Stark shift of TeCl₂ at 8 kV/cm

Treat TeCl₂ as a rigid rotor with principal axes a, b and c, ignoring nuclear spin. Its calculated dipole (B3LYP/def2-TZVPPD) is 1.99 D along the b axis. With no angular momentum about the field, a state is a function of the field's direction n = (x, y, z) in the frame (a, b, c). In GHz, with its rounded rotational constants, a coupling of 0.5034 per D·kV/cm and L = −i n×∇ on the unit sphere,

H = 4.87 L_x² + 2.23 L_y² + 1.53 L_z² − 8.01y.

Bound its lowest eigenvalue E, and how well 8 kV/cm orients the dipole. All claims are about this model, not about experiment.

Bounds, including derived ones and any figure marked "at least", are rounded outwards (lower ones down, upper ones up). Gaps and percentages come from the printed bounds.

The field term alone gives E ≥ −8.01. To use the kinetic energy, take Barta's bound E ≥ min Hψ/ψ with ψ = exp(k·n). The linear part of this local energy is (6.4k_y − 8.01)y, when k_x = k_z = 0, and the rest is −4.87(n×k)_x² − 2.23(n×k)_y² − 1.53(n×k)_z². Cancelling the linear part, with k ≈ (0, 1.25, 0), proves E ≥ −7.63. The better choice k = (0, 0.7, 0) has

Hψ/ψ ≈ −3.53y − 0.75x² − 2.386z².

Add 2.39(x² + y² + z² − 1), which is zero, and complete the squares:

1.64x² + 2.39(y − 0.7385)² + 0.0037z² − 3.693.

Done in exact fractions, this gives E ≥ −3.70.

From above, k = (0, 1, 0) has |⟨n⟩| = coth 2|k| − 1/(2|k|) = 0.537315, with |k| = 1.00000, and energy (0.537315/1.00000)(3.2·1² − 8.01·1). Hence E ≤ −2.584.

For a convergent ladder, keep the spherical harmonics up to J, and within the rest replace the field term by its minimum, −8.01. That lowers H and leaves only shell J + 1 coupled; higher shells lie above 1.53(J + 2)(J + 3) − 8.01. At J = 0 the coupled levels solve E = −8.01²/[3(−1.610 − E)], the rest of shell 1 lies at −4.250 and −0.910, and the bound is the least of all these.

J | lower | Ritz (upper) | gap/|E| | time
0 | −5.5 | 0 | 209% | 6 ms
1 | −2.82 | −2.42 | 15% | 6 ms
2 | −2.6285 | −2.6200 | 0.32% | 6 ms
3 | −2.626097 | −2.626004 | 0.0035% | 6 ms
4 | −2.6260792 | −2.6260786 | 2.3×10⁻⁵% | 7 ms
5 | −2.6260791 | −2.6260790 | 3.8×10⁻⁶% | 10 ms

So the exponentials miss E by 41% from below and 1.6% from above, and the ladder passes them at J = 1 and J = 2. Second-order perturbation theory, −(8.01²/6.4)/3 = −3.342, is too low by at least 0.71. Harmonic libration about the field, with quanta 4.951 and 8.833, gives half their sum less 8.01, or −1.118, too high by at least 1.5.

E is concave in the field, and its slope against the relative field is −8.01⟨cos⟩, for the angle between dipole and field. At 7.92 and 8.08 kV/cm it is at least −2.58259 and −2.66978, against at most −2.62607 midway. So (−2.58259 + 2.62607)/0.01 ≤ 8.01⟨cos⟩ ≤ (−2.62607 + 2.66978)/0.01, and for TeCl₂ ⟨cos⟩ lies in [0.5428, 0.5457]. The next eigenvalue of this H, 3.76 above E without a field, lies in [2.488591, 2.488592] by the last row's matrices, which is 5.11467 to 5.11468 above it.

Gaps and ratios use the printed bounds unless stated. Intermediate decimals and uncertified values are each rounded from full precision. The comparisons with E use the table's best bounds, which are tighter than the worked exponentials'.